Consistent marginals for the spin-1 XYZ chain with rhombic anisotropy and a field along x

Each site n ∈ ℤ has a spin Sₙ of length 1 (ħ = 1), and

H = Σₙ [−SˣₙSˣₙ₊₁ − 0.75 SʸₙSʸₙ₊₁ − 1.5 SᶻₙSᶻₙ₊₁ − 0.1 [(Sˣₙ)² − (Sʸₙ)²] − Sˣₙ].

Bound the ground-state energy per site, e, by requiring a cluster's density matrix to look translation invariant.

Gaps and percentages come from the printed, rounded numbers, unless stated otherwise.

On S₁S₂S₃, sharing each term equally among its copies gives

K = −(1/2) (Sˣ₁Sˣ₂ + Sˣ₂Sˣ₃) − (3/8) (Sʸ₁Sʸ₂ + Sʸ₂Sʸ₃) − (3/4) (Sᶻ₁Sᶻ₂ + Sᶻ₂Sᶻ₃) − (1/30) [(Sˣ₁)² − (Sʸ₁)² + (Sˣ₂)² − (Sʸ₂)² + (Sˣ₃)² − (Sʸ₃)²] − (1/3) (Sˣ₁ + Sˣ₂ + Sˣ₃),

whose translates add up to H. The lowest of the 27 levels of K is −2.1287903. So e ≥ −2.12880 (bounds are verified and rounded outwards). Averaged over translations, the true state has the same reduced density matrix (marginal) on S₁S₂ and S₂S₃, and minimizing ⟨K⟩ under that condition raises the bound to −2.12136. To see what matters, each row below requires one more operator to have the same mean on all its copies in the cluster. Each was picked for its gain and simplicity, from up to 13 tried at that step.

operator | copies' means in the previous optimal density matrix | e ≥ | part of the full gain so far | lost if only this row is dropped (from unrounded values)
(Sˣₙ)² | 0.947, 0.927, 0.947 | −2.12240 | 86% | 0.9%
Sˣₙ | 0.924, 0.918, 0.924 | −2.12183 | 94% | 11%
(Sˣₙ)² − (Sʸₙ)² | 0.489, 0.484, 0.489 | −2.12136 | 100% | 6%

The multipliers of these conditions add terms that cancel between translates. Rounded, they give the certificate

K′ = −0.5 Sˣ₁Sˣ₂ − 0.5 Sˣ₂Sˣ₃ − 0.375 Sʸ₁Sʸ₂ − 0.375 Sʸ₂Sʸ₃ − 0.75 Sᶻ₁Sᶻ₂ − 0.75 Sᶻ₂Sᶻ₃ + 0.05 [(Sˣ₁)² − (Sʸ₁)²] − 0.2 [(Sˣ₂)² − (Sʸ₂)²] + 0.05 [(Sˣ₃)² − (Sʸ₃)²] − Sˣ₂ − 0.15 (Sˣ₁)² + 0.3 (Sˣ₂)² − 0.15 (Sˣ₃)².

The lowest of the 27 levels of K′ is −2.12142. So e ≥ −2.12142. The last row's −2.12136 uses the multipliers before rounding, in a separate certificate.

On S₁…S₄, equal shares give −2.11701, and equal marginals on S₁S₂S₃ and S₂S₃S₄ give −2.10729.

operator | copies' means in the previous optimal density matrix | e ≥ | part of the full gain so far | lost if only this row is dropped (from unrounded values)
(Sˣₙ)²(Sˣₙ₊₁)² | 0.924, 0.901, 0.924 | −2.10863 | 86% | 3%
Sˣₙ | 0.941, 0.929, 0.929, 0.941 | −2.10771 | 96% | 6%
(Sᶻₙ)²(Sᶻₙ₊₁)² | 0.366, 0.361, 0.366 | −2.10761 | 97% | 0.3%
(Sᶻₙ)²(Sˣₙ₊₁)² | 0.552, 0.550, 0.549 | −2.10758 | 97% | 2%
SʸₙSʸₙ₊₁ | −0.105, −0.101, −0.103 | −2.10737 | 99% | 2%

Rounded, the multipliers of these conditions give

K″ = −0.335 Sˣ₁Sˣ₂ − 0.33 Sˣ₂Sˣ₃ − 0.335 Sˣ₃Sˣ₄ − 0.375 Sʸ₁Sʸ₂ − 0.185 Sʸ₂Sʸ₃ − 0.19 Sʸ₃Sʸ₄ − 0.5 Sᶻ₁Sᶻ₂ − 0.5 Sᶻ₂Sᶻ₃ − 0.5 Sᶻ₃Sᶻ₄ − 0.025 [(Sˣ₁)² − (Sʸ₁)²] − 0.025 [(Sˣ₂)² − (Sʸ₂)²] − 0.025 [(Sˣ₃)² − (Sʸ₃)²] − 0.025 [(Sˣ₄)² − (Sʸ₄)²] + 0.105 Sˣ₁ − 0.395 Sˣ₂ − 0.6 Sˣ₃ − 0.11 Sˣ₄ + 0.115 (Sˣ₁)²(Sˣ₂)² − 0.245 (Sˣ₂)²(Sˣ₃)² + 0.13 (Sˣ₃)²(Sˣ₄)² − 0.025 (Sᶻ₂)²(Sᶻ₃)² + 0.025 (Sᶻ₃)²(Sᶻ₄)² + 0.1 (Sᶻ₁)²(Sˣ₂)² − 0.1 (Sᶻ₃)²(Sˣ₄)².

The lowest of the 81 levels of K″ is −2.107373. So e ≥ −2.10738. The last row's −2.10737 uses the multipliers before rounding, and the full −2.10729 uses all the conditions, in separate certificates.

Matrix-product states of bond dimension χ give e ≤ −2.094 (χ = 2) and −2.095 (χ = 4 to 32). The best product state found has −2.0504, so the correlation energy is about 0.0446. The table's three lower bounds impose no condition, equal means for the terms of H, and equal marginals. The gap from the third to −2.095 is given relative to the correlation energy.

cluster | states | no condition | terms of H | marginals | gap | time
S₁S₂ | 9 | −2.163 | −2.163 | −2.163 | 152% | 0.4 s
S₁S₂S₃ | 27 | −2.12880 | −2.1215 | −2.12136 | 59% | 0.03 s
S₁…S₄ | 81 | −2.11701 | −2.1073 | −2.10729 | 28% | 0.2 s

Hence −2.10729 ≤ e ≤ −2.095. The lower bound comes from the marginals on S₁…S₄, by a separate certificate that is not printed. On S₁…S₄, operators outside H close 0.1% of the gap left at −2.1073.

uncertified mean | optimum on 3 spins | on 4 | trial state
SˣₙSˣₙ₊₁ | 0.886 | 0.901 | 0.936
SʸₙSʸₙ₊₁ | −0.124 | −0.102 | −0.091
SᶻₙSᶻₙ₊₁ | 0.237 | 0.198 | 0.145
(Sˣₙ)² − (Sʸₙ)² | 0.486 | 0.489 | 0.503
Sˣₙ | 0.924 | 0.937 | 0.960
(Sˣₙ)² | 0.939 | 0.948 | 0.967

The optimum has entropy under 0.01 bits on S₁S₂S₃ but 0.34 on S₁S₂, a drop that no translation-invariant state can have. On S₁…S₄ the drop is 0.30 bits.

With coefficient g on O = Sˣₙ, equal marginals within S₁…S₄ and freshly optimized trial states with χ ≤ 16 give:

g | e ≥ | e ≤ | product state | gap | ⟨O⟩ at the optimum | in the trial state
−0.25 | −1.5504 | −1.5453 | −1.5363 | 57% | 0.331 | 0.295
−0.5 | −1.680 | −1.658 | −1.640 | 122% | 0.691 | 0.617
−1 | −2.10729 | −2.095 | −2.0504 | 28% | 0.937 | 0.960
−1.5 | −2.5876 | −2.5824 | −2.5504 | 16% | 0.975 | 0.982
−2 | −3.0784 | −3.0755 | −3.0503 | 12% | 0.986 | 0.989